Ising model on the simple cubic lattice, with J₁, J₂, J₃ and J₆

The infinite simple cubic lattice consists of the integer points (x, y, z), with metric R² = x² + y² + z². Each site has a spin σ = ±1, and H = Σ J σᵢσⱼ, counting each pair once, with couplings labelled by symmetry class.

class | R² | example | pairs per site
1 | 1 | (0,0,0) to (1,0,0) | 3
2 | 2 | (0,0,0) to (1,1,0) | 6
3 | 3 | (0,0,0) to (1,1,1) | 4
6 | 6 | (0,0,0) to (2,1,1) | 12

Bound the ground-state energy per site, E₀, for (J₁, J₂, J₃, J₆) = (−4, −1, −1, 1), (3, 1, 1, 1), (5, 3, −1, −1), (−3, 2, 1, 1), (4, 1, −1, −1), (10, 3, −9, −4), (3, 2, −1, −1) and (4, 2, −3, −2).

With spatial averages C = ⟨σᵢσⱼ⟩, the energy per site is E = 3J₁C₁ + 6J₂C₂ + 4J₃C₃ + 12J₆C₆. An inequality that holds in every state of a small cluster can be averaged over all the cluster's symmetry images. That makes it a linear constraint on these moments in any configuration, periodic or not. Below, a, b, c, … are the values on a cluster's sites, in order, and brackets give the classes of their pairs. Each step adds a constraint that the last optimum violates, and minimizes E again. The steps were picked from a wider search, with the final certificate known.

For (−4, −1, −1, 1), E = −12C₁ − 6C₂ − 4C₃ + 12C₆. Term by term, E ≥ −34 at the moments (C₁, C₂, C₃, C₆) = (1, 1, 1, −1).
On the triangle a (0,0,0), b (1,0,0), c (2,1,1) [ab in class 1; bc in 3; ac in 6], ⟨(a−b+c)²⟩ = 3 − 2C₁ − 2C₃ + 2C₆ ≥ 1, as the sum is odd, so L₁ = 1 − C₁ − C₃ + C₆ ≥ 0. It was −2 at the last optimum; now linear programming gives E ≥ −26 at (1, 1, −1, −1).
On the right triangle a (0,0,0), b (1,1,0), c (0,0,1) [ac in 1; ab in 2; bc in 3], (b+c−a)² ≥ 1 gives L₂ = 1 − C₁ − C₂ + C₃ ≥ 0. It was −2; now E ≥ −18 at (0, 1, 0, −1).
On (1,2,0), (0,0,1), (2,1,2) [all pairs in class 6], (a+b+c)² ≥ 1 gives L₃ = 1 + 3C₆ ≥ 0. It was −2; now E ≥ −46/3 at (1/3, 1, 1/3, −1/3).
On (1,0,0), (2,1,0), (0,0,1) [ab, ac in 2; bc in 6], (b+c−a)² ≥ 1 gives L₄ = 1 − 2C₂ + C₆ ≥ 0. It was −4/3; now E ≥ −14 at (2/3, 1/3, 0, −1/3).
The certificate is E + 14 = 8L₁ + 4L₂ + L₃ + L₄, in which no term is negative. From above, a search of periodic cells suggests σ = −1 only where z ≡ 0, 1 mod 4 (4-site cell). Per cell 2 of 12, 8 of 24, 8 of 16 and 32 of 48 pairs are antiparallel, which matches the optimum, so E₀ = −14.
Relative to the ordering energy (a uniformly random configuration’s energy minus this one’s), 14, the gap went 143%, 86%, 29%, 9.5%, 0, and dropping one constraint reopens it to 57% (L₁), 19% (L₂), 14% (L₃) or 9.5% (L₄). For general couplings the multipliers are (−3J₁ − 4J₃)/2 on L₁, (4J₃ − 3J₁)/2 on L₂, (J₁ + 4J₂ + 4J₃ + 16J₆)/4 on L₃ and (3J₁ − 12J₂ − 4J₃)/4 on L₄. Varying J₃ alone, the proof holds for −2 ≤ J₃ ≤ 0. Below −2 the structure is beaten by σ = +1 everywhere, with moments (1, 1, 1, 1).

For (3, 1, 1, 1), E = 9C₁ + 6C₂ + 4C₃ + 12C₆. With L₁ to L₄, E ≥ −23 at (−1, −1, −1, −1/3).
On (0,0,0), (1,0,0), (0,1,0) [ab, ac in 1; bc in 2], (a+b+c)² ≥ 1 gives L₅ = 1 + 2C₁ + C₂ ≥ 0. It was −2; now E ≥ −14 at (0, −1, −1, −1/3).
On the sites of L₁, (a+b+c)² ≥ 1 gives L₆ = 1 + C₁ + C₃ + C₆ ≥ 0. It was −1/3; now E ≥ −38/3 at (0, −1, −2/3, −1/3).
On (1,0,0), (0,1,0), (0,0,1) [all pairs in class 2], (a+b+c)² ≥ 1 gives L₇ = 1 + 3C₂ ≥ 0. It was −2; now E ≥ −31/3 at (−1/3, −1/3, −1/3, −1/3).
On a (0,0,0), b (0,1,0), c (1,1,0), d (−1,0,1), e (0,0,1) [ab, ae, bc, de in 1; ac, ad, be in 2; bd, ce in 3; cd in 6], ⟨(a+b+c+d+e)²⟩ = 5 + 8C₁ + 6C₂ + 4C₃ + 2C₆ ≥ 1, so L₈ = 2 + 4C₁ + 3C₂ + 2C₃ + C₆ ≥ 0. It was −4/3; now E ≥ −8 at (−2/3, 1/3, 0, −1/3).
The certificate is E + 8 = (13/4)L₃ + (1/4)L₄ + (1/2)L₅ + 2L₈. Take σ = −1 only where 2x + 2y + z ≡ 0, 1 mod 4 (4-site cell). Per cell 10 of 12, 8 of 24, 8 of 16 and 32 of 48 pairs are antiparallel, which matches the optimum, so E₀ = −8.
Relative to the ordering energy, 8, the gap went 188%, 75%, 58%, 29%, 0, and dropping one constraint reopens it to 81% (L₃), 4.2% (L₅) or 29% (L₈). Dropping just L₄ costs nothing. As C₂ = 1/3 + (1/6)L₃ − (1/2)L₄, any configuration within ε of E₀ has 1/3 − 2ε ≤ C₂ ≤ 1/3 + (2/39)ε.

For (5, 3, −1, −1), E = 15C₁ + 18C₂ − 4C₃ − 12C₆. With L₁ to L₈, E ≥ −27 at (−1/3, −1/3, 1, 1).
On (2,1,0), (1,2,0), (0,0,1) [ab in 2; ac, bc in 6], (a+b−c)² ≥ 1 gives L₉ = 1 + C₂ − 2C₆ ≥ 0. It was −4/3; now E ≥ −19 at (−1/3, −1/3, 1, 1/3).
On the sites of L₁, (a+b−c)² ≥ 1 gives L₁₀ = 1 + C₁ − C₃ − C₆ ≥ 0. It was −2/3; now E ≥ −49/3 at (−1/3, −1/3, 1/3, 1/3).
On a (−1,−1,−1), b (0,0,0), c (1,0,0), d (0,1,0), e (0,0,1) [bc, bd, be in 1; cd, ce, de in 2; ab in 3; ac, ad, ae in 6], ⟨(b+c+d+e−a)²⟩ = 5 + 6C₁ + 6C₂ − 2C₃ − 6C₆ ≥ 1, so L₁₁ = 2 + 3C₁ + 3C₂ − C₃ − 3C₆ ≥ 0. It was −4/3; now E ≥ −11 at (−1/3, −1/3, 1, −1/3).
The certificate is E + 11 = (3/2)L₅ + (3/2)L₇ + 4L₁₁. Take σ = −1 only where y + z ≡ 0 mod 2 (2-site cell). Per cell 4 of 6, 8 of 12, 0 of 8 and 16 of 24 pairs are antiparallel, which matches the optimum, so E₀ = −11.
Relative to the ordering energy, 11, the gap went 145%, 73%, 48%, 0, and dropping one constraint reopens it to 3.6% (L₅), 24% (L₇) or 48% (L₁₁). The simpler choice of σ = +1 everywhere has moments (1, 1, 1, 1), so the certificate's nonzero terms are L₅ = 4, L₇ = 4 and L₁₁ = 4, and it lies (3/2)·4 + (3/2)·4 + 4·4 = 28 above the lower bound.

For (−3, 2, 1, 1), E = −9C₁ + 12C₂ + 4C₃ + 12C₆. With L₁ to L₁₁, E ≥ −55/3 at (1, −1/3, −1/3, −1/3).
On the sites of L₅, (b+c−a)² ≥ 1 gives L₁₂ = 1 − 2C₁ + C₂ ≥ 0. It was −4/3; now E ≥ −15 at (1/3, −1/3, −1, −1/3).
The certificate is E + 15 = 4L₃ + (5/2)L₇ + (9/2)L₁₂ + 4(1 + C₃). Take σ = −1 only where z ≡ 0 mod 2 (2-site cell). Per cell 2 of 6, 8 of 12, 8 of 8 and 16 of 24 pairs are antiparallel, which matches the optimum, so E₀ = −15.
Relative to the ordering energy, 15, the gap went 22%, 0, and dropping one constraint reopens it to 36% (L₃) or 22% (L₁₂). Dropping just L₇ costs nothing. For general couplings the multipliers are 4J₆ on L₃, (J₁ + 4J₂)/2 on L₇, −3J₁/2 on L₁₂ and 4J₃ on (1 + C₃). Varying J₃ alone, the proof holds for J₃ ≥ 0.

For (4, 1, −1, −1), E = 12C₁ + 6C₂ − 4C₃ − 12C₆. With L₁ to L₁₂, E ≥ −14 at (−1, 1, −1, 1).
The certificate is E + 14 = 2L₁₀ + 2L₁₁ + 4(1 + C₁) + 4(1 − C₆). Take σ = −1 only where x + y + z ≡ 0 mod 2 (2-site cell, rock-salt order). Per cell 6 of 6, 0 of 12, 8 of 8 and 0 of 24 pairs are antiparallel, which matches the optimum, so E₀ = −14.
The simpler choice of σ = +1 everywhere has moments (1, 1, 1, 1), so the certificate's nonzero terms are L₁₁ = 4 and 1 + C₁ = 2, and it lies 2·4 + 4·2 = 16 above the lower bound.

For (10, 3, −9, −4), E = 30C₁ + 18C₂ − 36C₃ − 48C₆. With L₁ to L₁₂, E ≥ −48 at (1/3, −1/3, 1, 1/3).
On the sites of L₂, (a+b−c)² ≥ 1 gives L₁₃ = 1 − C₁ + C₂ − C₃ ≥ 0. It was −2/3; now E ≥ −312/7 at (1/7, −1/7, 5/7, 3/7).
On a (0,0,−1), b (1,0,0), c (0,1,0), d (1,1,0), e (2,1,0), f (1,2,0), g (0,0,1), k (1,0,1), l (0,1,1), add these lines, whose means follow the arrows:
  2(de + df) + bk + cl + gk + gl − (bd + cd) → 6C₁
  2ef + ab + ac + bg + cg − (be + cf + dk + dl) → 2C₂
  −(ek + fl) − 2(ad + dg) → −6C₃
  −2(ae + af + eg + fg) → −8C₆
  2ag − (bf + ce) → 0, in a further class 4, with R² = 4
  ak + al − (el + fk) → 0, in a further class 5, with R² = 5
Over 2⁹ states the least sum is −6, so L₁₄ = 3 + 3C₁ + C₂ − 3C₃ − 4C₆ ≥ 0. It was −4/7; now E ≥ −732/19 at (3/19, −5/19, 11/19, 7/19).
On the sites of L₁₄, add:
  2(de + df) + gk + gl − (bd + cd) → 4C₁
  2ef + ab + ac + bc + bg + cg + kl − (be + cf + dk + dl) → 4C₂
  −(ek + fl) − 2(ad + dg) → −6C₃
  −2(ae + af + eg + fg) → −8C₆
  2ag − (bf + ce) → 0, in class 4
  ak + al − (el + fk) → 0, in class 5
Over 2⁹ states the least sum is −6, so L₁₅ = 3 + 2C₁ + 2C₂ − 3C₃ − 4C₆ ≥ 0. It was −8/19; now E ≥ −36 at (−1/3, −1/3, 1, −1/3).
The certificate is E + 36 = 6L₁₄ + 6L₁₅. Take σ = +1 everywhere. Per cell 0 of 3, 0 of 6, 0 of 4 and 0 of 12 pairs are antiparallel, and the moments are (1, 1, 1, 1), so E₀ = −36.
Relative to the ordering energy, 36, the gap went 33%, 24%, 7.0%, 0, and dropping one constraint reopens it to 6.7% (L₁₄) or 7.0% (L₁₅).

For (3, 2, −1, −1), E = 9C₁ + 12C₂ − 4C₃ − 12C₆. With L₁ to L₁₅, E ≥ −59/7 at (1/7, −1/3, 3/7, 1/3).
On a (0,0,0), b (1,0,0), c (0,1,0), d (1,1,0), e (0,0,1), f (1,0,1), g (0,1,1) [ab, ac, ae, bd, bf, cd, cg, ef, eg in 1; ad, af, ag, bc, be, ce, df, dg, fg in 2; bg, cf, de in 3], ⟨(a−b−c+d−e+f+g)²⟩ = 7 − 18C₁ + 18C₂ − 6C₃ ≥ 1, so L₁₆ = 1 − 3C₁ + 3C₂ − C₃ ≥ 0. It was −6/7; now E ≥ −203/25 at (1/25, −13/75, 9/25, 31/75).
On a (0,0,0), b (1,1,0), c (2,1,1), d (1,2,1), e (0,0,2) [ab, bc, bd, cd in 2; ae in 4; ac, ad, be, ce, de in 6], ⟨(b+c+d−a−e)²⟩ = 5 + 4C₂ − 10C₆ + 2C₄ ≥ 1, so 2 + 2C₂ − 5C₆ + C₄ ≥ 0. On a (0,0,−1), b (1,0,0), c (0,1,0), d (1,1,0), e (2,1,0), f (1,2,0), g (0,0,1) [bd, cd, de, df in 1; ab, ac, bc, be, bg, cf, cg, ef in 2; ad, dg in 3; ag, bf, ce in 4; ae, af, eg, fg in 6], ⟨(a+b+c−d−e−f+g)²⟩ = 7 + 8C₂ − 4C₃ − 8C₆ − 2C₄ ≥ 1, so 3 + 4C₂ − 2C₃ − 4C₆ − C₄ ≥ 0. Adding these two cancels C₄ and leaves L₁₇ = 5 + 6C₂ − 2C₃ − 9C₆ ≥ 0. It was −12/25; now E ≥ −8 at (0, −1/3, 0, 1/3).
The certificate is E + 8 = (13/4)L₁₁ + (1/4)L₁₆ + (1/4)L₁₇. Take σ = −1 only where 2y + z ≡ 0, 1 mod 4 (4-site cell). Per cell 6 of 12, 16 of 24, 8 of 16 and 16 of 48 pairs are antiparallel, which matches the optimum, so E₀ = −8.
Relative to the ordering energy, 8, the gap went 5.4%, 1.5%, 0, and dropping one constraint reopens it to 40% (L₁₁), 2.2% (L₁₆) or 1.5% (L₁₇). For general couplings the multipliers are 6J₂ + 12J₃ on L₉, (3J₁ + 8J₂ + 4J₃ + 8J₆)/4 on L₁₁, (8J₂ + 4J₃ + 8J₆ − J₁)/4 on L₁₆ and (−J₁ − 8J₂ − 12J₃ − 8J₆)/4 on L₁₇. Varying J₂ alone, the proof holds for 2 ≤ J₂ ≤ 17/8.

For (4, 2, −3, −2), E = 12C₁ + 12C₂ − 12C₃ − 24C₆. With L₁ to L₁₇, E ≥ −16 at (−1/12, 0, 1/4, 1/2).
On a (0,0,0), b (2,0,0), c (1,1,0), d (0,2,0), e (2,2,0), f (1,0,1), g (0,1,1), k (1,1,1), l (2,1,1), m (1,2,1), o (0,0,2), p (2,0,2), r (1,1,2), s (0,2,2), t (2,2,2), add:
  4(ck + fk + gk + kl + km + kr) → 24C₁
  2(ac + af + ag + bc + bf + bl + cd + ce + cf + cg + cl + cm + dg + dm + el + em + fg + fl + fo + fp + fr + gm + go + gr + gs + lm + lp + lr + lt + mr + ms + mt + or + pr + rs + rt) → 72C₂
  −5(ak + bk + dk + ek + ko + kp + ks + kt) → −40C₃
  −5(al + am + ar + bg + bm + br + co + cp + cs + ct + df + dl + dr + ef + eg + er + fs + ft + gp + gt + lo + ls + mo + mp) → −120C₆
  2(ab + ad + ao + be + bp + de + ds + et + op + os + pt + st) − 8(cr + fm + gl) → 0, in class 4
Over 2¹⁵ states the least sum is −64, so L₁₈ = 8 + 3C₁ + 9C₂ − 5C₃ − 15C₆ ≥ 0. It was −1; now E ≥ −76/5 at (−4/15, 1/5, 0, 3/5).
The certificate is E + 76/5 = (4/5)L₁₁ + (12/5)L₁₄ + (4/5)L₁₈. Take σ = −1 only at (0,0,0), (2,0,0), (0,3,0), (0,1,1), (0,3,1), (0,0,3), (0,1,3), with periods (1,1,1), (2,−3,2), (−3,2,2) (25-site cell). Per cell 36 of 75, 78 of 150, 18 of 100 and 114 of 300 pairs are antiparallel, and the moments are (1/25, −1/25, 16/25, 6/25), so −76/5 ≤ E₀ ≤ −336/25. The gap, (4/5)·(16/25) + (12/5)·(1/5) + (4/5)·(24/25) = 44/25, comes from L₁₁ = 16/25, L₁₄ = 1/5 and L₁₈ = 24/25. The search did not close it.
Relative to the ordering energy, 336/25, the gap went 19%, 13%, and dropping one constraint widens it to 18% (L₁₁), 19% (L₁₄) or 19% (L₁₈). The simpler choice of σ = −1 only where 7x + 8y − z ≡ 0, 1, 3, 5, 6, 8, 11, 14 mod 16 (16-site cell) has moments (−1/6, −1/4, 1/2, 1/12), so the certificate's nonzero terms are L₁₄ = 5/12 and L₁₈ = 3/2, and it lies (12/5)·(5/12) + (4/5)·(3/2) = 11/5 above the lower bound.

The searches whose results were kept took 5 s.